Spectral gap of a quantum graph with 14 vertices and 22 wires

The wires are AB, CJ, DE, FH, FK, HK of length 1; AC, AD, AG, BD, BK, CI, CL, FG, IJ of length 2; CE, CF, EH, FI, GM, JL, LN of length 4. The Hamiltonian is −d²/dx², with ψ continuous and outgoing slopes that add up to zero at each vertex, so λ₁ = 0. Bound the gap λ₂. Does an extra wire raise it or lower it?

Bounds are rounded outwards (lower ones down, upper ones up). Percentages and ratios come from the printed bounds.

Cutting GM or LN disconnects the graph, so rearrangement compares it only with an interval of the same length 52 (Nicaise): λ₂ ≥ π²/2704 ≥ 0.00365.

From above, take ψ linear on each wire, with A = −2, B = −2, C = 2, D = −2, E = −2, F = −2, G = −4, H = −2, I = 2, J = 3, K = −2, L = 6, M = −7, N = 11.

wire | ℓ | ∫ψ′² | ∫ψ | ∫ψ²
AB | 1 | 0 | −2 | 4
AC | 2 | 8 | 0 | 8/3
AD | 2 | 0 | −4 | 8
AG | 2 | 2 | −6 | 56/3
BD | 2 | 0 | −4 | 8
BK | 2 | 0 | −4 | 8
CE | 4 | 4 | 0 | 16/3
CF | 4 | 4 | 0 | 16/3
CI | 2 | 0 | 4 | 8
CJ | 1 | 1 | 5/2 | 19/3
CL | 2 | 8 | 8 | 104/3
DE | 1 | 0 | −2 | 4
EH | 4 | 0 | −8 | 16
FG | 2 | 2 | −6 | 56/3
FH | 1 | 0 | −2 | 4
FI | 4 | 4 | 0 | 16/3
FK | 1 | 0 | −2 | 4
GM | 4 | 9/4 | −22 | 124
HK | 1 | 0 | −2 | 4
IJ | 2 | 1/2 | 5 | 38/3
JL | 4 | 9/4 | 18 | 84
LN | 4 | 25/4 | 34 | 892/3
all | 52 | 177/4 | 15/2 | 683

With its mean removed, λ₂ ≤ (177/4)/(683 − (15/2)²/52) = 9204/141839 ≤ 0.06490.

On all such functions, ∫ψ′² − 0.063∫ψ² has the diagonal (2.353, 1.895, 2.685, 1.895, 1.311, 2.748, 1.082, 2.124, 1.082, 1.603, 2.416, 0.79, 0.166, 0.166) and the off-diagonals −1.0105 for ℓ = 1, −0.521 for ℓ = 2 and −0.292 for ℓ = 4. Of its pivots 2.35, 1.46, 2.54, 1.38, 0.498, 2.71, 0.683, 1.39, 0.819, 0.093, −19.5, 0.674, 0.096, 0.0039, one is negative, so these functions' gap exceeds 0.063. The rest of a general ψ vanishes at the vertices, adds its energy without a cross term, and costs at least π²/16. By Cauchy–Schwarz, 1/λ₂ ≤ 1/0.063 + 16/π², so λ₂ ≥ 0.05716. Dividing the wires into equal elements, the same two arguments give:

length | nodes | lower | upper | width/upper | time
1 | 44 | 0.05949 | 0.05986 | 0.62% | 2 ms
1/2 | 96 | 0.059547 | 0.059638 | 0.15% | 8 ms
1/4 | 200 | 0.059559 | 0.059582 | 0.039% | 30 ms
1/8 | 408 | 0.0595623 | 0.0595680 | 0.0096% | 0.2 s

On a wire of length ℓ, a solution of energy k² is fixed by its end values, which allows an exact count. The number of levels below k² is Σ⌊kℓ/π⌋ plus the number of negative Gaussian pivots of the vertex matrix with diagonal Σ cot kℓ and off-diagonals −1/sin kℓ.

Here every kℓ is below π, so only the pivots count.

k | pivots, A to N | count
0.24405 | 9.67, 6.01, 10.4, 5.69, 2.06, 11.1, 2.83, 5.70, 3.37, 0.458, −65.0, 2.79, 0.386, 7.8×10⁻⁵ | 1
0.24406 | 9.67, 6.01, 10.4, 5.69, 2.06, 11.1, 2.83, 5.70, 3.37, 0.458, −65.1, 2.79, 0.386, −5.1×10⁻⁵ | 2

The count alone gives 0.0595604 ≤ λ₂ ≤ 0.0595653, and its lower bound is 16 times the first one. The elements' best lower bound is sharper, so in all 0.0595623 ≤ λ₂ ≤ 0.0595653.

An extra wire adds both a connection and some length. The same count is repeated for four of the 91 pairs of vertices, starting where the trial ψ differs most.

added | ℓ | trial ψ at its vertices | new λ₂ ≥ | new λ₂ ≤ | change of midpoint
MN | 1 | −7, 11 | 0.083653 | 0.083654 | +40%
MN | 3 | −7, 11 | 0.065793 | 0.065795 | +10%
MN | 8 | −7, 11 | 0.038606 | 0.038608 | −35%
GI | 1 | −4, 2 | 0.068529 | 0.068530 | +15%
GI | 3 | −4, 2 | 0.065161 | 0.065162 | +9.4%
GI | 8 | −4, 2 | 0.060390 | 0.060391 | +1.4%
DI | 1 | −2, 2 | 0.063979 | 0.063980 | +7.4%
DI | 3 | −2, 2 | 0.062349 | 0.062350 | +4.7%
DI | 8 | −2, 2 | 0.060528 | 0.060529 | +1.6%
BH | 1 | −2, −2 | 0.059142 | 0.059143 | −0.71%
BH | 3 | −2, −2 | 0.058211 | 0.058213 | −2.3%
BH | 8 | −2, −2 | 0.054689 | 0.054690 | −8.2%

Among these, the largest rise is 40%, for MN of length 1, and the largest fall is 35%, for MN of length 8.